Order of two Bloch levels at Γ in a hexagonal lattice with plane group p31m

A particle in the infinite continuum has H = −∇² + V, with

V = −C₁ + 0.3 C₂
C₁ = sin(2x − y) − sin(x − 2y) − sin(x + y)
C₂ = cos(3x − 2y) + cos(3x − y) + cos(2x − 3y) + cos(2x + y) + cos(x − 3y) + cos(x + 2y)

The coordinates are the phases bᵢ·r of the cell's reciprocal basis, so ∇² = ∂x² + ∂x∂y + ∂y², with energies in units of ħ²b₁²/2m. Reciprocal vectors G = (h, j) have integer entries, and |G|² = h² + hj + j².

At Bloch vector k = (0, 0), sector A is odd under (x, y) → (−x, −x + y) and (y, x). Sector B is even under (−x, −x + y) and (−y, x − y). Bound their lowest levels, E_A and E_B, and Δ = E_B − E_A.

Bounds are rounded outwards (lower ones down, upper ones up). Percentages, and bounds on Δ for this V, come from the printed numbers.

Term by term V ≥ −(1×3 + 0.3×6) = −4.8, and subdividing the cell proves V ≥ v = −2.69.

Sector A has symmetrized waves of kinetic energy 1, 4, 7, …, of which ten are needed.

function | kinetic energy t | mean square
f₁ = sin x − sin y − sin(x − y) | 1 | 3/2
f₂ = sin 2x − sin 2y − sin(2x − 2y) | 4 | 3/2
f₃ = cos(3x − 2y) − cos(3x − y) − cos(2x − 3y) + cos(2x + y) + cos(x − 3y) − cos(x + 2y) | 7 | 3
f₄ = sin(3x − 2y) − sin(3x − y) + sin(2x − 3y) − sin(2x + y) − sin(x − 3y) + sin(x + 2y) | 7 | 3
f₅ = sin 3x − sin 3y − sin(3x − 3y) | 9 | 3/2
f₆ = sin(4x − 3y) − sin(4x − y) + sin(3x − 4y) − sin(3x + y) − sin(x − 4y) + sin(x + 3y) | 13 | 3
f₇ = sin 4x − sin 4y − sin(4x − 4y) | 16 | 3/2
f₈ = sin(5x − 3y) − sin(5x − 2y) + sin(3x − 5y) − sin(3x + 2y) − sin(2x − 5y) + sin(2x + 3y) | 19 | 3
f₉ = cos(5x − 4y) − cos(5x − y) − cos(4x − 5y) + cos(4x + y) + cos(x − 5y) − cos(x + 4y) | 21 | 3
f₁₀ = cos(6x − 4y) − cos(6x − 2y) − cos(4x − 6y) + cos(4x + 2y) + cos(2x − 6y) − cos(2x + 4y) | 28 | 3

C₁f₁ = (1/2) f₃
C₂f₁ = f₂ + (1/2) f₄ − f₅ − (1/2) f₆
Vf₁ = 0.3 f₂ − 0.5 f₃ + 0.15 f₄ − 0.3 f₅ − 0.15 f₆
C₁f₃ = f₁ + f₂ + (1/2) f₄ + (1/2) f₆ + f₇ + (1/2) f₈
C₂f₃ = f₃ − f₉ + (1/2) f₁₀
Vf₃ = −f₁ − f₂ + 0.3 f₃ − 0.5 f₄ − 0.5 f₆ − f₇ − 0.5 f₈ − 0.3 f₉ + 0.15 f₁₀

So f₁ has energy θ = 1, and squared couplings (after normalization) w₂ = 0.3² = 0.09, w₃ = 0.5²×2 = 0.5, w₄ = 0.15²×2 = 0.045, w₅ = 0.3² = 0.09 and w₆ = 0.15²×2 = 0.045. Orthogonal to f₁ and f₃, H ≥ t + v ≥ 4 − 2.69 = 1.31. So E = 0.78 is a lower bound if the Schur complement of H − E on f₁ and f₃ is nonnegative. Each other function lowers that by at most the product of its couplings over t + v − E, which leaves 3/2 × [[a, b], [b, c]], with
a = 0.22 − 0.09/0.53 − 0.045/3.53 − 0.09/5.53 − 0.045/9.53 ≥ 0.0164
c = 13.04 − 1/0.53 − 0.5/3.53 − 0.5/9.53 − 1/12.53 − 0.5/15.53 − 0.18/17.53 − 0.045/24.53 ≥ 10.8349
|b| = |−1 + 0.3/0.53 + 0.15/3.53 − 0.15/9.53| ≤ 0.4073
As a > 0 and ac ≥ b², E_A ≥ 0.78. From above, f₁ + u f₃ has energy (1 − 2 u + 14.6 u²)/(1 + 2 u²), and u = 0.078 gives E_A ≤ 0.922.

Sector B starts at t = 0, 1, 3, …, of which nine are needed.

function | t | mean square
g₁ = 1 | 0 | 1
g₂ = cos(2x − y) + cos(x − 2y) + cos(x + y) | 3 | 3/2
g₃ = sin(2x − y) − sin(x − 2y) − sin(x + y) | 3 | 3/2
g₄ = cos(3x − 2y) + cos(3x − y) + cos(2x − 3y) + cos(2x + y) + cos(x − 3y) + cos(x + 2y) | 7 | 3
g₅ = sin(3x − 2y) + sin(3x − y) − sin(2x − 3y) − sin(2x + y) − sin(x − 3y) − sin(x + 2y) | 7 | 3
g₆ = cos 3x + cos 3y + cos(3x − 3y) | 9 | 3/2
g₇ = cos(4x − 2y) + cos(2x − 4y) + cos(2x + 2y) | 12 | 3/2
g₈ = sin(4x − 3y) + sin(4x − y) − sin(3x − 4y) − sin(3x + y) − sin(x − 4y) − sin(x + 3y) | 13 | 3
g₉ = sin(5x − 3y) + sin(5x − 2y) − sin(3x − 5y) − sin(3x + 2y) − sin(2x − 5y) − sin(2x + 3y) | 19 | 3

C₁g₁ = g₃
C₂g₁ = g₄
Vg₁ = −g₃ + 0.3 g₄
C₁g₃ = (3/2) g₁ − g₂ + g₆ − (1/2) g₇
C₂g₃ = −(1/2) g₅ − (1/2) g₈ + (1/2) g₉
Vg₃ = −1.5 g₁ + g₂ − 0.15 g₅ − g₆ + 0.5 g₇ − 0.15 g₈ + 0.15 g₉

Here θ = 0, and w₃ = 1²×(3/2) = 1.5 and w₄ = 0.3²×3 = 0.27. Keeping g₁ and g₃, with E = −1.7 below 1 − 2.69:
a = 1.7 − 0.27/6.01 ≥ 1.655
c = 7.05 − 1.5/2.01 − 0.0675/6.01 − 1.5/8.01 − 0.375/11.01 − 0.0675/12.01 − 0.0675/18.01 ≥ 6.061
b = −1.5
As a > 0 and ac ≥ b², E_B ≥ −1.7. From above, g₁ + u g₃ has energy (−3 u + 4.5 u²)/(1 + 1.5 u²), and u = 0.29 gives E_B ≤ −0.43.

So far −2.622 ≤ Δ ≤ −1.21, which already puts B lower. Now let P project on a sector's n functions of least kinetic energy, listed above or not. Ritz's upper bound ignores the rest. Schur's lower bound keeps the couplings to them, but lowers V to −2.69 among them. Aronszajn's lowers W = V + 2.69 ≥ 0 to WP(PWP)⁻¹PW, and also bounds the second level, which Temple's inequality needs.

sector | n | Ritz (upper) | Schur | Aronszajn | Temple | (upper − best lower)/splitting | time
A | 1 | 1.00 | 0.68 | 0.71 | −0.68 | 21% | 3 ms
A | 4 | 0.902 | 0.878 | 0.878 | 0.844 | 1.7% | 3 ms
A | 10 | 0.88525 | 0.88502 | 0.88503 | 0.88383 | 0.016% | 3 ms
A | 22 | 0.88505833 | 0.88505823 | 0.88505823 | 0.88505707 | 7.1×10⁻⁶% | 3 ms
B | 1 | 0.00 | −1.70 | −1.70 | no bound | 121% | 3 ms
B | 4 | −0.471 | −0.542 | −0.537 | −0.812 | 4.7% | 4 ms
B | 10 | −0.5178 | −0.5201 | −0.5200 | −0.5395 | 0.16% | 3 ms
B | 22 | −0.5196649 | −0.5196696 | −0.5196695 | −0.5197711 | 0.00033% | 4 ms

Hence −1.40472783 ≤ Δ ≤ −1.40472313, and B is lower. Among all the levels at this k (uncertified), E_A is band 5 and E_B is band 1.

First-order perturbation theory gives Δ = −1. Second order gives 1 − 0.09/3 − 0.545/6 − 0.09/8 − 0.045/12 ≈ 0.8642 for A, which is provably too low, by about 1.5% of |Δ|. For B it gives 0 − 1.5/3 − 0.27/7 ≈ −0.5386, which is provably too low, by about 1.3% of |Δ|.

With λV in place of V, the two unrounded second-order sums predict Δ ≈ −1 − 0.4027 λ².

λ | predicted | certified Δ
−1 | −1.40 | [−1.36, −1.35]
0.25 | −1.03 | [−1.03, −1.02]
0.5 | −1.10 | [−1.11, −1.10]
1 | −1.40 | [−1.41, −1.40]
2 | −2.61 | [−2.45, −2.44]
4 | −7.44 | [−5.09, −5.08]